Is the CCSD density matrix that of any state? Cyclic CH₂S₂ with C–H1 at 1.9 Å, (8e, 8o)

The model geometry is C2v, with these bond lengths in Å: each C–S 1.79; S1–S2 2.10; each C–H 1.09. Angle: H1–C–S1 116°. Dihedral: H1–C–S1–S2 about 111°. From there C–H1 is set to 1.9 Å, the pieces moving rigidly. H is the Coulomb Hamiltonian of 8 electrons in the 8 natural orbitals of a ¹A′ CASSCF/cc-pVDZ solution, with 16 inner orbitals (9 a′, 7 a″) kept full. This finite model is defined by its integrals in double precision, and its lower bounds say nothing about the continuum.

Orbitals (Cs labels; main atomic weights):
1 (a′): σ(C–H2); C 2s 41%, H2 1s 34%
2 (a′): σ(C–S, C–H); S 3p 45%, C 2p 38%
3 (a″): σ(C–S); S 3p 53%, C 2p 46%
4 (a′): σ(C–H1); H1 1s 49%, C 2p 40%
5 (a′): σ*(C–H1); H1 1s 50%, C 2p 34%
6 (a″): σ*(C–S); C 2p 45%, S 3p 44%
7 (a′): σ*(C–S); S 3p 41%, C 2p 31%
8 (a′): σ*(C–H2); H2 1s 54%, C 2p 26%

The determinant Φ with occupations |22220000⟩ lies at −833.9197 hartree. E is H's lowest singlet eigenvalue, in millihartree (mEh) from there, and −E will be called the correlation energy. Which positivity conditions do the CCSD moments break, and does that take the CCSD energy below E?

Energy bounds are rounded outwards (lower ones down, upper ones up), and the Hartree–Fock, MP2, CCSD and CCSD(T) energies towards E. The bounds' gaps, and the percentages that follow, come from the printed numbers.

⟨H⟩ is linear in the one- and two-electron density matrices (the moments), so its minimum under conditions that every state obeys is a lower bound, here certified in interval arithmetic. The minimizing moments are called the optimum. With annihilators a, occupations n = a†a and their total N, ⟨B†B⟩ ≥ 0 for any linear combination B of monomials aa (D), a†a† (Q) or a†a (G). For aaa (T1) or a†aa (T2), the three-electron terms cancel in ⟨B†B + BB†⟩ ≥ 0. The moments are spin-invariant, and obey the sum rules ⟨X(N − 8)⟩ = ⟨XS_z⟩ = 0 for X = 1 or a†a.

Full CI (924 ¹A′ functions) gives a state Ψ with the leading weights |22220000⟩ 0.883, |22202000⟩ 0.070, |21120110⟩ 0.0087, |22020200⟩ 0.0073, |02220002⟩ 0.0037, |20220020⟩ 0.0035. Ψ proves E ≤ −126.120 and is numerically exact, so a lower bound's gap to that is its own slack. MP2, CCSD (iterated from the CISD amplitudes) and CCSD(T) are floating-point values for the same H, on the restricted Hartree–Fock solution that Φ relaxes to. Its HOMO–LUMO gap is 0.54 hartree. In mEh from Φ, it lies at −0.360, MP2 at −96.443, CCSD at −124.458 and CCSD(T) at −125.545.

The CCSD moments are symmetrized matrix elements between its left (Λ) and right states. They obey the sum rules and give its energy, but since the two states differ, squares need not be positive. Like the optima, they are uncertified. In this selection, n with no arrow counts both spins, and S is an orbital's spin.
rounded mean of | Ψ | CCSD | DQG+T1+T2 | DQG
n₁ | 1.980 | 1.981 | 1.979 | 1.972
n₂ | 1.972 | 1.973 | 1.971 | 1.967
n₃ | 1.962 | 1.963 | 1.961 | 1.954
n₄ | 1.845 | 1.850 | 1.844 | 1.840
n₅ | 0.156 | 0.151 | 0.156 | 0.162
n₆ | 0.037 | 0.035 | 0.038 | 0.044
n₇ | 0.028 | 0.027 | 0.029 | 0.035
n₈ | 0.021 | 0.020 | 0.021 | 0.027
a†₅↑a†₅↓a₄↓a₄↑ | −0.259 | −0.256 | −0.259 | −0.266
a†₆↑a†₆↓a₃↓a₃↑ | −0.090 | −0.089 | −0.090 | −0.092
a†₈↑a†₈↓a₁↓a₁↑ | −0.064 | −0.064 | −0.065 | −0.073
S₃·S₆ | −0.007 | −0.007 | −0.007 | −0.008
S₆·S₇ | −0.006 | −0.006 | −0.007 | −0.007

An eigenvalue is the least value of a condition's mean square over B with coefficients of norm 1. For the CCSD moments:
condition | eigenvalue | its operator B
D | −0.00020 | 0.65 a₅↓a₅↑ − 0.42 a₇↓a₅↑ + 0.42 a₇↑a₅↓ − 0.27 a₆↓a₆↑ − 0.20 a₈↓a₅↑ + …
Q | −0.00019 | 0.71 a†₄↑a†₄↓ − 0.37 a†₃↑a†₃↓ + 0.31 a†₁↑a†₄↓ − 0.31 a†₁↓a†₄↑ + 0.22 a†₂↑a†₄↓ + …
G | −0.00030 | 0.41 a†₄↑a₅↑ + 0.41 a†₄↓a₅↓ + 0.33 a†₃↑a₆↑ + 0.33 a†₃↓a₆↓ − 0.29 a†₂↑a₇↑ + …
T1 | above −10⁻⁵ | –
T2 | −0.00060 | 0.49 n₅↓a₄↑ + 0.45 n₅↑a₄↑ − 0.40 n₄↓a₄↑ − 0.36 a†₄↓a₅↓a₅↑ + 0.16 n₈↑a₄↑ + …

CCSD violates D, for example on orbitals 3 [σ(C–S)], 4 [σ(C–H1)], 5 [σ*(C–H1)] and 6, 7 [σ*(C–S)]. Take B₁ = a₄↑a₃↑, B₂ = a₇↑a₆↑ and B₃ = a₆↑a₅↑.
rounded mean of | Ψ | CCSD
B₁†B₁ = n₃↑n₄↑ | 0.905122 | 0.906642
B₂†B₂ = n₆↑n₇↑ | 0.001022 | 0.000611
B₃†B₃ = n₅↑n₆↑ | 0.001688 | 0.000121
B₁†B₂ = a†₃↑a†₄↑a₇↑a₆↑ | −0.006503 | −0.006014
B₁†B₃ = a†₃↑a†₄↑a₆↑a₅↑ | −0.012070 | −0.010533
B₂†B₃ = −n₆↑a†₇↑a₅↑ | −0.000011 | −0.000036
For B = B₁ + 11B₂ + 64B₃, the last column gives ⟨B†B⟩ = 0.906642 + 121×0.000611 + 4096×0.000121 − 22×0.006014 − 128×0.010533 − 1408×0.000036 = −0.055031, against 6.239318 in Ψ.

CCSD violates Q, for example on orbitals 3 [σ(C–S)], 4 [σ(C–H1)], 5 [σ*(C–H1)] and 6, 7 [σ*(C–S)]. Take B₁ = a†₆↑a†₇↑, B₂ = a†₅↑a†₆↑ and B₃ = a†₃↑a†₄↑.
rounded mean of | Ψ | CCSD
B₁†B₁ = (1−n₆↑)(1−n₇↑) = 1 − n₆↑ − n₇↑ + n₆↑n₇↑ | 0.968460 | 0.969470
B₂†B₂ = (1−n₅↑)(1−n₆↑) = 1 − n₅↑ − n₆↑ + n₅↑n₆↑ | 0.905412 | 0.906941
B₃†B₃ = (1−n₃↑)(1−n₄↑) = 1 − n₃↑ − n₄↑ + n₃↑n₄↑ | 0.001759 | 0.000149
B₁†B₂ = (1 − n₆↑)a†₅↑a₇↑ | −0.000011 | 0.000143
B₁†B₃ = a₇↑a₆↑a†₃↑a†₄↑ = a†₃↑a†₄↑a₇↑a₆↑ | −0.006503 | −0.006014
B₂†B₃ = a₆↑a₅↑a†₃↑a†₄↑ = a†₃↑a†₄↑a₆↑a₅↑ | −0.012070 | −0.010533
For B = B₁ + 2B₂ + 147B₃, the last column gives ⟨B†B⟩ = 0.969470 + 4×0.906941 + 21609×0.000149 + 4×0.000143 − 294×0.006014 − 588×0.010533 = −0.143973, against 33.591253 in Ψ.

CCSD violates G, for example on orbitals 3 [σ(C–S)], 4 [σ(C–H1)], 5 [σ*(C–H1)] and 6, 7 [σ*(C–S)]. Take B₁ = a†₆↑a₄↓, B₂ = a†₃↑a₇↓ and B₃ = a†₃↑a₅↓.
rounded mean of | Ψ | CCSD
B₁†B₁ = n₄↓(1−n₆↑) = n₄↓ − n₄↓n₆↑ | 0.906966 | 0.908519
B₂†B₂ = (1−n₃↑)n₇↓ = n₇↓ − n₃↑n₇↓ | 0.005318 | 0.004860
B₃†B₃ = (1−n₃↑)n₅↓ = n₅↓ − n₃↑n₅↓ | 0.003154 | 0.001537
B₁†B₂ = a†₄↓a₆↑a†₃↑a₇↓ = −a†₃↑a†₄↓a₇↓a₆↑ | 0.010635 | 0.009932
B₁†B₃ = a†₄↓a₆↑a†₃↑a₅↓ = a†₃↑a†₄↓a₆↑a₅↓ | −0.033787 | −0.032549
B₂†B₃ = (1 − n₃↑)a†₇↓a₅↓ | 0.000919 | 0.000984
For B = B₁ − 7B₂ + 25B₃, the last column gives ⟨B†B⟩ = 0.908519 + 49×0.004860 + 625×0.001537 − 14×0.009932 − 50×0.032549 − 350×0.000984 = −0.003614, against 0.978908 in Ψ.

The lower bounds L are:
conditions | L | gap over −E | seconds
DQ | −676.823 | 437% | 0.2
DQG | −142.030 | 13% | 0.2
DQG+T1 | −130.756 | 3.7% | 0.5
DQG+T1+T2 | −126.645 | 0.42% | 4.0
Each comes with an identity ⟨H⟩ − L = a sum of squares, which holds for any moments that obey the sum rules. Split by condition, the certificates found give, in mEh:
certificate | moments | D | Q | G | T1 | T2 | rounding | ⟨H⟩ − L
DQ | Ψ | 281.777 | 268.926 | – | – | – | 0.000 | 550.703
DQ | CCSD | 283.510 | 268.855 | – | – | – | 0.000 | 552.365
DQG | Ψ | 2.237 | 2.167 | 11.505 | – | – | 0.001 | 15.910
DQG | CCSD | 2.121 | 2.042 | 13.409 | – | – | 0.000 | 17.572
DQG+T1 | Ψ | 0.099 | 0.154 | 1.745 | 2.638 | – | 0.000 | 4.636
DQG+T1 | CCSD | 0.078 | 0.054 | 3.440 | 2.728 | – | −0.002 | 6.298
DQG+T1+T2 | Ψ | 0.005 | 0.005 | 0.181 | 0.000 | 0.332 | 0.002 | 0.525
DQG+T1+T2 | CCSD | 0.016 | 0.003 | 1.003 | 0.000 | 1.164 | 0.001 | 2.187

CCSD is at least 1.662 mEh above E (about 1.3% of −E), although no state has its moments. CCSD(T) is at least 0.575 mEh above E (about 0.46% of −E). MP2 is at least 29.677 mEh above E (about 24% of −E).